Moment hierarchy for the spin-3/2 Heisenberg model on the bond-decorated triakis triangular lattice, J = (1, −1, 1)

Spins 3/2 sit on the infinite triakis triangular lattice with an extra site on every bond. Its 2D cell has twelve sites (A, B1, B2, C1 to C3, D1 to D6), and C1(0,−1) is C1 shifted by (0,−1) cells. Each cell's 18 bonds form three symmetry classes:
class 1, J₁ = 1: A–C1, A–C1(0,−1), A–C2, A–C2(1,0), A–C3, A–C3(−1,1) (making a connected net)
class 2, J₂ = −1: A–D1, A–D2, A–D3, A–D4, A–D5, A–D6(−1,0) (making six-arm stars)
class 3, J₃ = 1: B1–D1, B1–D2(0,1), B1–D6, B2–D3, B2–D4(0,−1), B2–D5(−1,0) (making three-arm stars)
H = Σ J Sᵢ·Sⱼ counts each bond once, with ħ = 1. Bound the ground-state energy per site, e.

Bounds and proved ranges are rounded outwards (lower ends down, upper ends up), and a tiny safety margin can shift even round values. Gaps and percentages come from the printed numbers.

Let c₁, c₂, c₃ be the means of ⟨S·S⟩ over each class. Then e = 0.5 c₁ − 0.5 c₂ + 0.5 c₃. Adding angular momenta shows −c₂ ≥ −9/4 on a bond, 3c₃ ≥ −33/4 on a three-arm star (B1, D1, D6, D2(0,1)) and 6c₁ ≥ −15 on a six-arm star (A, C1, C2, C3, C1(0,−1), C2(1,0), C3(−1,1)). Multiplying by 0.5, 1/6 and 1/12 and summing gives e ≥ −3.7500.

Any state bounds e from above. These repeat a unit along the given cell vectors, perhaps with commuting or disjoint gates on top, so that interval arithmetic can evaluate them on the infinite lattice.
optimized unit | repeated by | e ≤
twelve unentangled spins | (1,0) (0,1) | −3.375 + 10⁻⁶
twelve spins with 18 commuting gates exp(−iθSᶻSᶻ), one a bond, in local axes | (1,0) (0,1) | −3.5920
one 8-site and four 4-site clusters | (1,0) (1,−2) | −3.5917
one 8-site and four 4-site clusters joined by two 2-site gates | (1,0) (1,−2) | −3.6015

The matrix ⟨P†Q⟩ over any list of operators is positive semidefinite in every state. A ground state averaged over symmetries keeps its energy, so entries can be equated under translations and 12 point operations, and many vanish or coincide by spin symmetries and time reversal. Optimizing over the remaining entries, or moments, is a semidefinite program, whose dual certificate is verified in interval arithmetic. Lists are centred on A, B1, C1 and D1, with 1 included, and reach is the sum of an operator's sites' distances from the centre, in bonds. For example, with A, C1, D1 as sites 0 to 2, the matrix's real part, summed over components, includes
P \ Q | S₀ | S₁ | S₂ | iS₀×S₁ | iS₀×S₂
S₀ | 15/4 | c₁ | c₂ | −c₁ | −c₂
S₁ | c₁ | 15/4 | ⟨S₁·S₂⟩ | c₁ | 0
S₂ | c₂ | ⟨S₁·S₂⟩ | 15/4 | 0 | c₂
iS₀×S₁ | −c₁ | c₁ | 0 | 225/16 − c₁ − ⟨(S₀·S₁)²⟩ | (15/4)⟨S₁·S₂⟩ − Re⟨(S₀·S₁)(S₀·S₂)⟩
iS₀×S₂ | −c₂ | 0 | c₂ | (15/4)⟨S₁·S₂⟩ − Re⟨(S₀·S₁)(S₀·S₂)⟩ | 225/16 − c₂ − ⟨(S₀·S₂)²⟩

rung | operators added (how many at each centre) | moments | e ≥ | relative gap to −3.6015 | uncertified c₁, c₂, c₃ | seconds
1 | Sᵢ to reach 1 (13+4+3+3) | 15 | −5.6251 | 56% | −3.75, 3.75, −3.75 | <0.1
2 | Sᵢ to reach 3 (85+37+43+27) | 156 | −5.6251 | 56% | −3.75, 3.75, −3.75 | 0.1
3 | Sᵢ·Sⱼ on bonds to reach 3 (24+6+24+15) | 238 | −5.6251 | 56% | −3.75, 3.75, −3.75 | 0.2
4 | Sᵢ×Sⱼ on bonds to reach 3 (24+6+24+15) | 372 | −3.7380 | 3.8% | −2.54, 2.15, −2.78 | 0.5
5 | rank-2 SᵢSⱼ on bonds to reach 3 (24+6+24+15) | 372 | −3.7380 | 3.8% | −2.54, 2.15, −2.78 | 0.5
6 | products of spins two steps apart to reach 2 (234+18+69+42) | 1372 | −3.6557 | 1.5% | −2.44, 2.14, −2.72 | 3
7 | Sᵢ to reach 5 (229+145+157+115); Sᵢ×Sⱼ on bonds to reach 7 (144+66+150+102) | 4379 | −3.6483 | 1.3% | −2.43, 2.14, −2.72 | 72
Rank 2 is the symmetric traceless part of the tensor product, and pairs two steps apart get all three products. Three-spin products live on connected triples, as Sᵢ(Sⱼ·Sₖ) and Sᵢ·(Sⱼ×Sₖ). The levels of a three-arm star require 3c₃ ≥ −8.25, but rungs 1, 2, 3, 4 and 5 have −11.25, −11.25, −11.25, −8.34 and −8.34. Rung 6 has −8.16.

Starting from rung 6's −3.6557, each group of operators is either dropped or extended by one shell, and the extensions' gains were used to choose rung 7:
operators | e ≥ if dropped | next reach (how many) | moments | e ≥ if extended
Sᵢ | −4.6481 | 4 (115+58+121+85) | 1501 | −3.6497
Sᵢ·Sⱼ on bonds | −3.8819 | 5 (102+39+46+28) | 2012 | −3.6557
Sᵢ×Sⱼ on bonds | −3.9109 | 5 (102+39+46+28) | 2643 | −3.6528
rank-2 SᵢSⱼ on bonds | −3.6557 | not run | – | –
products of spins two steps apart | −3.7380 | not run | – | –
three-spin products | absent | 2 (264+12+4+4) | 2621 | −3.6534
Dropping Sᵢ costs most, 0.9924 or 1831% of that rung's gap. Of the extensions that were run, that of Sᵢ gains most, 0.006 or 11% of that rung's gap.

Rung 7 raises the −3.7500 worked out above to −3.6483, with a separate certificate that isn't printed. So −3.6483 ≤ e ≤ −3.6015, which is 0.2265 to 0.2733 below the unentangled state's −3.375. Quantum Monte Carlo on 768 sites at temperature 1/20 gives an uncertified −3.6345 ± 0.0007, 29% of the way from the lower bound to the upper. Minimizing and maximizing a mean under rung 6 and e ≤ −3.6015 bounds it too.
symmetry-averaged mean | rung 7, uncertified | best trial state | proved range
c₁ | −2.435 | −2.376 | −2.477 to −2.305
c₂ | 2.139 | 2.114 | 1.976 to 2.230
c₃ | −2.722 | −2.713 | −2.751 to −2.555
S·S on A–B1 (2 steps) | −1.945 | not run | −2.277 to −1.472
S·S on A–A(1,0) (2 steps) | 2.125 | not run | ≥ 1.698
S·S on A–D6 (3 steps) | 2.107 | not run | 1.781 to 2.235
S·S on A–C1(−1,0) (3 steps) | −2.155 | not run | not run
S·S on A–B1(1,−1) (4 steps) | −1.880 | not run | not run

At other values of J₂, rung 6 and a state with commuting gates, its repeating unit and angles chosen afresh for each row, give these bounds, beside the rung's uncertified means:
J₂ | e ≥ | e ≤ | relative gap | c₁ | c₂ | c₃ | S·S on A–B1
−1.75 | −4.4672 | −4.4003 | 1.5% | −2.42 | 2.18 | −2.69 | −2.07
−1.5 | −4.1953 | −4.1294 | 1.6% | −2.43 | 2.17 | −2.70 | −2.04
−1.25 | −3.9246 | −3.8599 | 1.7% | −2.44 | 2.16 | −2.71 | −2.00
−0.75 | −3.3889 | −3.3263 | 1.9% | −2.45 | 2.12 | −2.73 | −1.90
−0.5 | −3.1252 | −3.0634 | 2.0% | −2.46 | 2.10 | −2.74 | −1.83
0 | −2.6135 | −2.5502 | 2.5% | −2.48 | 0.001 | −2.75 | −0.001